Frustrated O(8) quantum rotors on the hyperkagome lattice

Each site of the infinite hyperkagome lattice (corner-sharing triangles in three dimensions) has a unit vector n with 8 components, whose squared angular momentum L² has levels l(l + 6). A site has 4 neighbours.
H = ½ Σ L_i² + 20 Σ_⟨ij⟩ n_i·n_j.
Bound the ground-state energy per site, e.

Bounds are rounded outwards (lower ones down, upper ones up). Gaps come from the printed bounds.

Write the coupling as −40n·γn, where the matrix γ has −1/4 on bonds. Since (Σ n)² ≥ 0 on each triangle, −1 ≤ γ ≤ 1/2, and dropping L² gives e ≥ −20. Next give each bond the share |γ_ij| of its ends' kinetic energy. Its ground state is rotation invariant, and there it is |γ_ij| times the pendulum L² − 80 cos θ, with cos θ = −n_i·n_j, which is tridiagonal on the zonal harmonics C_l, since cos θ C_l = ((l + 6)C_(l+1) + l C_(l−1))/(2l + 6). Its off-diagonal entries are negative, so putting any positive numbers in place of the C_l bounds it by the least ratio of a row's value to its C_l. Successive ratios C_l/C_(l−1) = 0.548, 0.466, 0.398, 0.343, 0.299, 0.273, 0.338, 1, 1, … give at least −43.88. The shares add up to ½ per site, so e ≥ −21.940.

Completing a square gives L_i² ≥ div F_i − F_i² for any tangent field F_i. For a matrix B = b(γ), let F_i be the part of (Bn)_i tangent to the sphere, and s = n_i·(Bn)_i. Then L_i² ≥ 7(B_ii − s) + s² − (Bn)_i², and s² − 7s ≥ −49/4. What is left of H is a quadratic form in unit vectors, which its extreme eigenvalue bounds, so
e ≥ (7/2) tr b − 49/8 − ½ max(b² + 80γ),
with the trace taken per site and the maximum over −1 ≤ γ ≤ 1/2. Closed walks give tr γ² = 4/4² = 1/4, tr γ³ = −4/4³ = −1/16, tr γ⁴ = 28/4⁴, tr γ⁵ = −60/4⁵ and tr γ⁶ = 260/4⁶, while tr γ = 0.
b = 5.49 − 5.77γ has tr b = 5.49 and b² + 80γ = 30.1401 + 16.6454γ + 33.2929γ² ≤ 46.788, so e ≥ −10.304.
b = 6.36 − 7.03γ − 2.68γ² has tr b = 5.69 and b² + 80γ = 40.4496 − 9.4216γ + 15.3313γ² + 37.6808γ³ + 7.1824γ⁴ ≤ 44.733, so e ≥ −8.577.
b = 6.57 − 6.62γ − 3.97γ² − 1.92γ³ has tr b = 5.6975 and b² + 80γ = 43.1649 − 6.9868γ − 8.3414γ² + 27.334γ³ + 41.1817γ⁴ + 15.2448γ⁵ + 3.6864γ⁶ ≤ 44.111, so e ≥ −8.240.
The spherical model's b = √(43.24 − 80γ) has tr b ≥ 5.6533 by Gauss quadrature, so e ≥ −7.959.

From above, independent rotors with |ψ|² = exp(κ cos θ), about axes that sum to zero on each triangle, have ⟨cos θ⟩ = m(κ) = I₄(κ)/I₃(κ) and energy (7/8)κm − 20m². At κ = 8.7, m = 0.6610 and e ≤ −3.706. Let |ψ|² be the distribution of the directions of Gaussian vectors, each component with covariance R = (40 + 4.3 − 80γ)^(−1/2). Their correlation ρ ≤ −0.2745248 across bonds gives ⟨n_i·n_j⟩ = (1225π/4096)ρ ₂F₁(½, ½; 5; ρ²) ≤ −0.2589194. The kinetic energy is ⅛ of the Fisher information under rotations, which forgetting the lengths can't raise. So it is at most 7(R_ii (R⁻¹)_ii − 1) ≤ 3.541745, and e ≤ 3.541745 − 40 × 0.2589194 ≤ −6.815.

The table collects the lower bounds, by the degree of b. Gaps to −6.815 are relative to the best trial state's |e|, 6.815.
method | e ≥ | gap | seconds
single bonds | −21.940 | 222% | –
degree 1 | −10.304 | 51% | 0.004
degree 2 | −8.577 | 26% | 0.009
degree 3 | −8.240 | 21% | 0.009
degree 5 | −8.014 | 18% | 0.02
degree 8 | −7.962 | 17% | 0.09
square root | −7.959 | 17% | 0.09
So −7.959 ≤ e ≤ −6.815. Second-order perturbation theory gives −(2 × 400)/56 ≈ −14.286, below the proved floor.

With N components, the coupling scaled as N(N − 1), and the better lower bound's gap relative to the size of the upper bound:
N | factor | e ≥ (bonds) | e ≥ (square root) | e ≤ | state | gap
2 | 1/28 | −0.865 | −0.359 | −0.186 | Gaussian | 93%
3 | 3/28 | −2.48 | −0.97 | −0.62 | Gaussian | 56%
5 | 5/14 | −7.98 | −2.97 | −2.30 | Gaussian | 29%
9 | 9/7 | −28.12 | −10.16 | −8.84 | Gaussian | 15%
16 | 30/7 | −92.58 | −32.99 | −30.53 | Gaussian | 8.1%
32 | 124/7 | −380.00 | −134.17 | −129.02 | Gaussian | 4.0%